Classical Heisenberg spins on the rectangular lattice, with J₁, J₂, J₃, J₄ and J₆

The infinite rectangular lattice consists of the integer points (x, y), with metric R² = x² + 2y². Each site has a classical unit vector S in three dimensions, and H = Σ J Sᵢ·Sⱼ, counting each pair once, with couplings labelled by symmetry class.

class | R² | example | pairs per site
1 | 1 | (0,0) to (1,0) | 1
2 | 2 | (0,0) to (0,1) | 1
3 | 3 | (0,0) to (1,1) | 2
4 | 4 | (0,0) to (2,0) | 1
6 | 8 | (0,0) to (0,2) | 1

Bound the ground-state energy per site, E₀, for (J₁, J₂, J₃, J₄, J₆) = (3, 1, −1, 1, 1), (−6, −2, 1, 1, 1), (6, 5, 3, 2, 1) and (20, 13, −11, 12, 2).

Decimal bounds are rounded outwards (lower ones down, upper ones up). Gaps come from the printed bounds.

The Luttinger–Tisza method relaxes |S| = 1 on every site to ⟨|S|²⟩ = 1 on average. The energy is then a quadratic form in Fourier modes, so E₀ ≥ min λ(k), where λ is Λ = ½ Σ J e^(ik·r), summed over the separations r. Here k·r = ux + vy.
Λ = J₁ cos u + J₂ cos v + 2J₃ cos u cos v + J₄ cos 2u + J₆ cos 2v

Symmetric points of the zone give:
k₁ = (0°, 0°): J₁ + J₂ + 2J₃ + J₄ + J₆
k₂ = (180°, 0°): J₂ + J₄ + J₆ − J₁ − 2J₃
k₃ = (0°, 180°): J₁ − J₂ − 2J₃ + J₄ + J₆
k₄ = (180°, 180°): 2J₃ + J₄ + J₆ − J₁ − J₂

For (3, 1, −1, 1, 1), in terms of each class's mean C = ⟨Sᵢ·Sⱼ⟩, the energy per site is E = 3C₁ + C₂ − 2C₃ + C₄ + C₆ ≥ −8. A squared sum of the spins a, b, c, … of a cluster is never negative, and averaging it over the cluster's symmetry images constrains these means. Brackets give the classes of its pairs. Elaborate squares can do better than simple ones, but are listed only where they match the best bound from λ.
On the straight row a (0,0), b (1,0), c (2,0) [ab, bc in class 1; ac in 4], ⟨|a + 2b + c|²⟩ = 6 + 8C₁ + 2C₄, so L₁ = 3 + 4C₁ + C₄ ≥ 0.
On the straight row a (0,0), b (0,1), c (0,2) [ab, bc in 2; ac in 6], L₂ = ⟨|2a + 3b + 2c|²⟩ = 17 + 24C₂ + 8C₆ ≥ 0.
On the rhombus a (0,−1), b (−1,0), c (1,0), d (0,1) [ab, ac, bd, cd in 3; bc in 4; ad in 6], L₃ = ⟨|2a − 2b − c + 2d|²⟩ = 13 − 24C₃ + 4C₄ + 8C₆ ≥ 0. So E + 33/8 = (2/3)L₁ + (1/24)L₂ + (1/12)L₃ + (1/3)(1 + C₁) ≥ 0.
In floating point, λ = 4, 2, 6, −4 at the symmetric points. A numerical search suggests the line k = (180°, q). Along it, with t = cos q, λ = 2t² + 3t − 3, which is least at t = −3/4, where it is −33/8. The least found is −33/8, at k = (180°, 138.6°).
Coplanar spins at azimuth k·r on the site at r, with k = (180°, 138.6°), all at polar angle 90° (as whenever none is given), have C = (−1, −0.75011107, 0.75011107, 1, 0.12533323) and E ≤ −4.1249. So −33/8 ≤ E₀ ≤ −4.1249. Relative to the size of the upper bound, the gaps were 94% (bonds) and 0.0024% (squares, at the level of rounding). The lower bound used only ⟨|S|²⟩ = 1, so it holds for every mode. The uniform mode has eigenvalue 4, so at magnetization M, E ≥ −33/8 + (65/8)M², and a field h ≥ 65/4, which adds −hM, saturates the spins.

For (−6, −2, 1, 1, 1), E = −6C₁ − 2C₂ + 2C₃ + C₄ + C₆ ≥ −12.
On the sites of L₁, ⟨|2b − a − c|²⟩ = 6 − 8C₁ + 2C₄, so L₄ = 3 − 4C₁ + C₄ ≥ 0.
On the rectangle a (0,0), b (1,0), c (0,1), d (1,1) [ab, cd in 1; ac, bd in 2; ad, bc in 3], ⟨|a − b − c + d|²⟩ = 4 − 4C₁ − 4C₂ + 4C₃, so L₅ = 1 − C₁ − C₂ + C₃ ≥ 0. So E + 6 = L₄ + 2L₅ + (1 + C₆) ≥ 0.
Here λ = −4, 4, −4, 12 at the symmetric points. A numerical search suggests the line k = (180° + 2q, −q). Along it, with t = cos q, λ = 8t⁴ − 4t³ + 6t² − 6, which is least at t = 0. The least found is −6, at k = (0°, 90°).
Coplanar spins with k = (0°, 90°) have C = (1, 0, 0, 1, −1) and E = −6. So E₀ = −6. The gaps were 100% (bonds) and 0 (squares).

For (6, 5, 3, 2, 1), E = 6C₁ + 5C₂ + 6C₃ + 2C₄ + C₆ ≥ −20.
On a (−1,0), b (0,0), c (1,0), d (0,1) [ab, bc in 1; bd in 2; ad, cd in 3; ac in 4], ⟨|a + b + c + d|²⟩ = 4 + 4C₁ + 2C₂ + 4C₃ + 2C₄, so L₆ = 2 + 2C₁ + C₂ + 2C₃ + C₄ ≥ 0.
On a (0,−1), b (−1,0), c (0,0), d (1,0), e (0,1) [bc, cd in 1; ac, ce in 2; ab, ad, be, de in 3; bd in 4; ae in 6], ⟨|a + b + 2c + d + e|²⟩ = 8 + 8C₁ + 8C₂ + 8C₃ + 2C₄ + 2C₆, so L₇ = 4 + 4C₁ + 4C₂ + 4C₃ + C₄ + C₆ ≥ 0. So E + 6 = L₆ + L₇ ≥ 0.
Here λ = 20, −4, −2, −2 at the symmetric points. A numerical search suggests the line k = (q, 2q). Along it, with t = cos q, λ = 8t⁴ + 12t³ + 6t² − 6, which is least at t = 0. The least found is −6, at k = (90°, 180°).
Coplanar spins with k = (90°, 180°) have C = (0, −1, 0, −1, 1) and E = −6. So E₀ = −6. The gaps were 233% (bonds) and 0 (squares).

For (20, 13, −11, 12, 2), E = 20C₁ + 13C₂ − 22C₃ + 12C₄ + 2C₆ ≥ −69.
On the sites of L₁, L₈ = ⟨|a + b + c|²⟩ = 3 + 4C₁ + 2C₄ ≥ 0.
On the sites of L₃, ⟨|a − b − c + d|²⟩ = 4 − 8C₃ + 2C₄ + 2C₆, so L₉ = 2 − 4C₃ + C₄ + C₆ ≥ 0. So E + 85/2 = (7/2)L₁ + (3/2)L₈ + (11/2)L₉ + 13(1 + C₂) + (7/2)(1 − C₆) ≥ 0.
Here λ = 25, 29, 43, −41 at the symmetric points. A numerical search suggests the line k = (q, 180°). Along it, with t = cos q, λ = 24t² + 42t − 23, which is least at t = −7/8, where it is −331/8. The least found is −331/8, at k = (151°, 180°). A grid of N steps along each reciprocal period misses at most B(2π/N)²/8, where B sums bounds on Λ's second derivatives in those phases. With B = 133, the grids N = 8, 64, 8192 (refined only where needed, in interval arithmetic) have the least λ = −41, −41.3739, −331/8, and so prove E₀ ≥ −51.3, −41.54, −41.3751.
Coplanar spins with k = (151°, 180°) have C = (−0.8746197, −1, 0.8746197, 0.5299193, 1) and E ≤ −41.3749. So −41.3751 ≤ E₀ ≤ −41.3749. The gaps were 67% (bonds), 2.7% (squares) and 0.00048% (Luttinger–Tisza, all from the grid and rounding).